Handy–Bessis bounds for a superconducting island with Josephson energy −5 cos φ + 0.4 cos 2φ + 0.8 cos 3φ

A superconducting island has H = 4n² + V in units of its charging energy e²/2C, with V = −5 cos φ + 0.4 cos 2φ + 0.8 cos 3φ. The phase φ has period 2π, and n = −i d/dφ counts Cooper pairs, with no cut-off. V has local minima of −4.17 at φ ≈ ±0.646; a local minimum of 4.60 at φ = π; a local maximum of −3.80 at φ = 0; local maxima of 4.61 at φ ≈ ±2.88. Bound the lowest level, E₀.

Bounds, including derived ones, are rounded outwards (lower ones down, upper ones up). Widths come from the printed numbers.

The lowest state has no node, so cₜ = ∫ψ cos tφ dφ are the moments of a positive measure. For a test function h, (H − E)h = R with
  R = −4h″ + (−5 cos φ + 0.4 cos 2φ + 0.8 cos 3φ − E)h.
At E = E₀, ∫Rψ dφ = 0. Taking h = cos tφ gives
  0.4cₜ₊₃ + 0.2cₜ₊₂ − 2.5cₜ₊₁ + [4t² − E]cₜ − 2.5cₜ₋₁ + 0.2cₜ₋₂ + 0.4cₜ₋₃ = 0
With c₀ = 1, in terms of E, c₁ and c₂,
  c₃ = 1.25E + 6.25c₁ − 0.5c₂
  c₄ = 6.25 − 0.625E − 13.625c₁ + 2.5Ec₁ + 5.5c₂
  c₅ = −3.625 + 8.125E + 51.125c₁ − 1.25Ec₁ − 45.875c₂ + 2.5Ec₂
  c₆ = (1276 − 3855E + 100E² − 21559c₁ + 1020Ec₁ + 3474c₂ − 80Ec₂)/32
  c₇ = (−66726 + 15005E − 200E² + 183965c₁ − 29300Ec₁ + 400E²c₁ − 78376c₂ + 1960Ec₂)/64

Their Toeplitz matrix must be positive. Where that fails, some h has R > 0, which the integral above forbids at E₀. At E = −3,
  h = 1.7 + cos φ
  h″ = −cos φ
  R = 2.6 − 1.3 cos φ − 1.42 cos 2φ + 1.56 cos 3φ + 0.4 cos 4φ
R is positive, with minimum 0.17 at φ ≈ ±0.759. As h > 0 too, the local energy E + R/h exceeds E, and E₀ > −3 (Barta).
At E = −2.065,
  h = 4802 + 3930 cos φ + 339 cos 2φ − 100 cos 3φ − 30 cos 4φ − cos 5φ
  h″ = −3930 cos φ − 1356 cos 2φ + 900 cos 3φ + 480 cos 4φ + 25 cos 5φ
  R = 118.93 − 132.45 cos φ + 35.435 cos 2φ + 48.4 cos 3φ − 89.65 cos 4φ + 88.535 cos 5φ − 43.5 cos 6φ − 12.2 cos 7φ − 0.4 cos 8φ
R is positive, with minimum 5.5 at φ ≈ ±0.862. Also h > 0, so E₀ > −2.065.
At E = −1.6,
  h = −67 − 60 cos φ − 5 cos 2φ + cos 3φ
  h″ = 60 cos φ + 20 cos 2φ − 9 cos 3φ
  R = 42.2 − 2.3 cos φ + 8.7 cos 2φ − 15.5 cos 3φ − 27.5 cos 4φ − 1.8 cos 5φ + 0.4 cos 6φ
R is positive, with minimum 4.2 at φ = 0. Here h < 0, so the local energy E + R/h is below E, and E₀ < −1.6.
At E = −2.045,
  h = −4785 − 3970 cos φ − 340 cos 2φ + 100 cos 3φ + 30 cos 4φ + cos 5φ
  h″ = 3970 cos φ + 1360 cos 2φ − 900 cos 3φ − 480 cos 4φ − 25 cos 5φ
  R = 111.675 − 121.65 cos φ + 44.1 cos 2φ − 42.3 cos 3φ + 72.85 cos 4φ − 88.955 cos 5φ + 43.5 cos 6φ + 12.2 cos 7φ + 0.4 cos 8φ
R is positive, with minimum 5.9 at φ ≈ ±0.389. Here h < 0, so the local energy E + R/h is below E, and E₀ < −2.045.
The table has the best bounds found as more moments are used, each with an exactly checked h. Diagonalization guides the search for E. The interval's width is relative to the first excitation energy, E₁ − E₀ ≈ 5.19.

moments up to | largest parity block | E₀ | width | seconds
harmonic 4 | 3 | [−2.9, −0.3] | 0.50 | 0.04
harmonic 6 | 4 | [−2.30, −1.76] | 0.10 | 0.04
harmonic 8 | 5 | [−2.062, −2.048] | 0.0027 | 0.05
harmonic 10 | 6 | [−2.05494, −2.05475] | 3.7×10⁻⁵ | 0.07
harmonic 12 | 7 | [−2.0548491, −2.0548419] | 1.4×10⁻⁶ | 0.07
harmonic 14 | 8 | [−2.05484554, −2.05484549] | 9.6×10⁻⁹ | 0.09

Perturbation theory about the free island multiplies its lowest state by 1 + h₁ + h₂ + …, with
  h₁ = (450 cos φ − 9 cos 2φ − 8 cos 3φ)/360
  h₂ = (−1931400 cos φ + 4162500 cos 2φ − 225000 cos 3φ − 222975 cos 4φ + 3744 cos 5φ + 1600 cos 6φ)/25920000
Its partial sums, of the terms as rounded, compare with the best bounds on E₀ as follows.

order | energy term | sum | (sum − nearer bound)/(E₁ − E₀)
0 and 1 | 0 | 0 | 0.40
2 | −113/36 ≈ −3.139 | −3.139 | −0.21
3 | 619/2880 ≈ 0.215 | −2.924 | −0.17
4 | ≈ 2.233 | −0.691 | 0.26
5 | ≈ −0.443 | −1.134 | 0.18
6 | ≈ −3.269 | −4.403 | −0.45

Let E* be the lowest level for V = −5 cos φ + 0.4 cos 2φ + 0.4 cos 3φ. With test functions h,
  R = −4h″ + (−5 cos φ + 0.4 cos 2φ + 0.4 cos 3φ − E)h
  0.2cₜ₊₃ + 0.2cₜ₊₂ − 2.5cₜ₊₁ + [4t² − E]cₜ − 2.5cₜ₋₁ + 0.2cₜ₋₂ + 0.2cₜ₋₃ = 0
  c₃ = 2.5E + 12.5c₁ − c₂
  c₄ = 12.5 − 2.5E − 33.5c₁ + 5Ec₁ + 12.5c₂
  c₅ = −13.5 + 33.75E + 201.25c₁ − 5Ec₁ − 105c₂ + 5Ec₂
At E = −2.25,
  h = 124 + 100 cos φ + 10 cos 2φ − cos 3φ
  h″ = −100 cos φ − 40 cos 2φ + 9 cos 3φ
  R = 30.8 + 1.8 cos φ + 4.6 cos 2φ + 6.35 cos 3φ + 24.5 cos 4φ + 1.8 cos 5φ − 0.2 cos 6φ
R is positive, with minimum 1.4 at φ ≈ ±0.826. Also h > 0, so E* > −2.25.
At E = −1.85,
  h = −116 − 100 cos φ − 10 cos 2φ + cos 3φ
  h″ = 100 cos φ + 40 cos 2φ − 9 cos 3φ
  R = 33.6 − 1.8 cos φ + 2.6 cos 2φ − 3.55 cos 3φ − 24.5 cos 4φ − 1.8 cos 5φ + 0.2 cos 6φ
R is positive, with minimum 4.8 at φ = 0. Here h < 0, so the local energy E + R/h is below E, and E* < −1.85.
Moments up to harmonic 14 put E* in [−2.05911092, −2.05911091], and E* − E₀ in [−0.00426543, −0.00426537].